Closed-walk bounds for the Γ-matrix Kitaev model on a partly bond-decorated hexaboride net, K = (2, 1)

Spins 3/2, each with five anticommuting Hermitian matrices Γ that square to 1, sit on the infinite hexaboride net with an extra site on each bond of one kind. Its 3D cell has nine sites (A1 to A6, B1 to B3), and B1(1,0,0) is B1 shifted by (1,0,0) cells. Each cell's 18 bonds form two symmetry classes:
class 1, K₁ = 2: A1–A2, A1–A4, A1–A5, A1–A6, A2–A3, A2–A4, A2–A6, A3–A4, A3–A5, A3–A6, A4–A5, A5–A6 (original bonds, making octahedra)
class 2, K₂ = 1: A1–B1(1,0,0), A2–B3(0,0,−1), A3–B1, A4–B2, A5–B3, A6–B2(0,1,0) (making three-site paths)
A site uses a different Γ for each of its bonds in H = Σ K ΓᵢΓⱼ. Bound the ground-state energy per site, e, without assuming a flux sector.

Bounds are rounded outwards (lower ones down, upper ones up), and any percentage after “over” down. Gaps come from the printed bounds.

Kitaev's mapping turns H into free Majorana fermions with conserved bond signs uᵢⱼ = −uⱼᵢ = ±1. For the best signs, e = −⟨|ε|⟩/2, averaged over the eigenvalues ε of Mᵢⱼ = iKuᵢⱼ. Row sums show |ε| ≤ 9. The moments μₙ = ⟨εⁿ⟩ count closed walks, and odd loops cancel against their reverses. Let w₁, w₂, w₃, w₄ be the mean product of iu around these loops, from −1 (π flux) to 1:
w₁: A1–A2–A3–A4, twelve squares a cell
w₂: A1–A2–A3–A5, three squares a cell
w₃: A1–A4–A3–A2–A6–A5, twelve hexagons a cell
w₄: A1–A2–A4–A3–A5–A6, four hexagons a cell
With ΣK² = 17 at A1 and 2 at B1,
  μ₂ = 12
  μ₄ = 344 + (512/3)w₁ + (128/3)w₂
  μ₆ = 34544/3 + 12288w₁ + 3328w₂ + 1024w₃ + (1024/3)w₄
  μ₈ = 1241120/3 + 673792w₁ + (577024/3)w₂ + (286720/3)w₃ + 24576w₄ + 40960v
where −1 ≤ v ≤ 1 averages the 27 further loops a cell that 8 steps can trace.

Cauchy–Schwarz gives e ≥ −√μ₂/2 ≥ −1.7321. An even polynomial that touches t = |ε| from above at 5/2 and 5 uses more:
  171875 + 46875t² − 1200t⁴ + 16t⁶ − 168750t = (2t − 5)²(t − 5)²(275 + 60t + 4t²) ≥ 0.
Averaging gives 168750⟨|ε|⟩ ≤ 1517429/3 − 8192w₁ + 2048w₂ + 16384w₃ + (16384/3)w₄, which is at most 537895, at w₁ = −1, w₂ = 1, w₃ = 1 and w₄ = 1. So e ≥ −107579/67500 > −1.5938.

For a trial sector, take u = 1 along each bond as listed, but −1 on A2–A6, A3–A5, A3–B1, A1(0,0,1)–A5(0,0,1) and A2(0,0,1)–A4(0,0,1), repeated by (1,0,0), (0,1,1) and (0,1,−1). Then w₁ = −1, w₂ = 1, w₃ = 1 and w₄ = 1, and this sector has μ₄ = 216 and μ₆ = 3920. Hölder's inequality gives e ≤ −√(μ₂³/μ₄)/2 ≤ −1.4142, and polynomials under |ε| of degree 8, 12 and 32 give −1.4203, −1.4479 and −1.4593. An uncertified band sum is −1.4606.

Any even polynomial above |ε| on [0, 9] bounds e from below once every loop is given its worst flux. A linear program picks one of each degree, and Sturm's theorem checks it. The last two columns describe the uncertified optimum, and like the gap they use the loop relations.
degree | loop types | e ≥ | with loop relations | relative gap to −1.4593 | touches at t | w₁, w₂, w₃, w₄
2 | 0 | −1.7321 | −1.7321 | 19% | 3.5 | –
4 | 2 | −1.7321 | −1.6975 | 16% | 3.3, 9.0 | −1, 1
6 | 4 | −1.5865 | −1.5828 | 8.5% | 2.1, 5.0 | −0.83, 1, 1, 0.83
8 | 7 | −1.5865 | −1.5513 | 6.3% | 1.7, 4.7, 9.0 | −0.80, 0.90, 0.90, 0.90
10 | 8 | −1.5817 | −1.4950 | 2.4% | 0.9, 4.3, 6.2 | −0.77, 0.64, 0.82, 0.77
12 | 23 | −1.5693 | −1.4857 | 1.8% | 0.8, 4.3, 6.0, 9.0 | −0.80, 0.69, 0.84, 0.80
14 | 61 | −1.5514 | −1.4775 | 1.2% | 0.6, 4.1, 5.4 | −0.82, 0.75, 0.82, 0.82
Two loops of type 1 merge into one of type 2, whose sign is their product. That relation requires −2w₁ − w₂ ≤ 1. Without the relations, the optimum at degree 4 has w₁ = −1 and w₂ = −0.69, which makes the left side 2.69.

The best lower bound is the table's entry for degree 14 with loop relations, from a separate polynomial that isn't printed. So −1.4775 ≤ e ≤ −1.4593. At degree 14 with the loop relations, w₁ ≥ −0.36 would force e ≥ −1.4587, so over 68% of those squares have π flux; and w₂ ≤ −0.09 would force e ≥ −1.4589, so over 45% of those squares have zero flux; and w₃ ≤ 0.34 would force e ≥ −1.4588, so over 67% of those hexagons have zero flux. The 0.0182 between the bounds is too wide for this energy argument to fix the sign of w₂. Only w₁, w₂ and w₃ were tested in this way.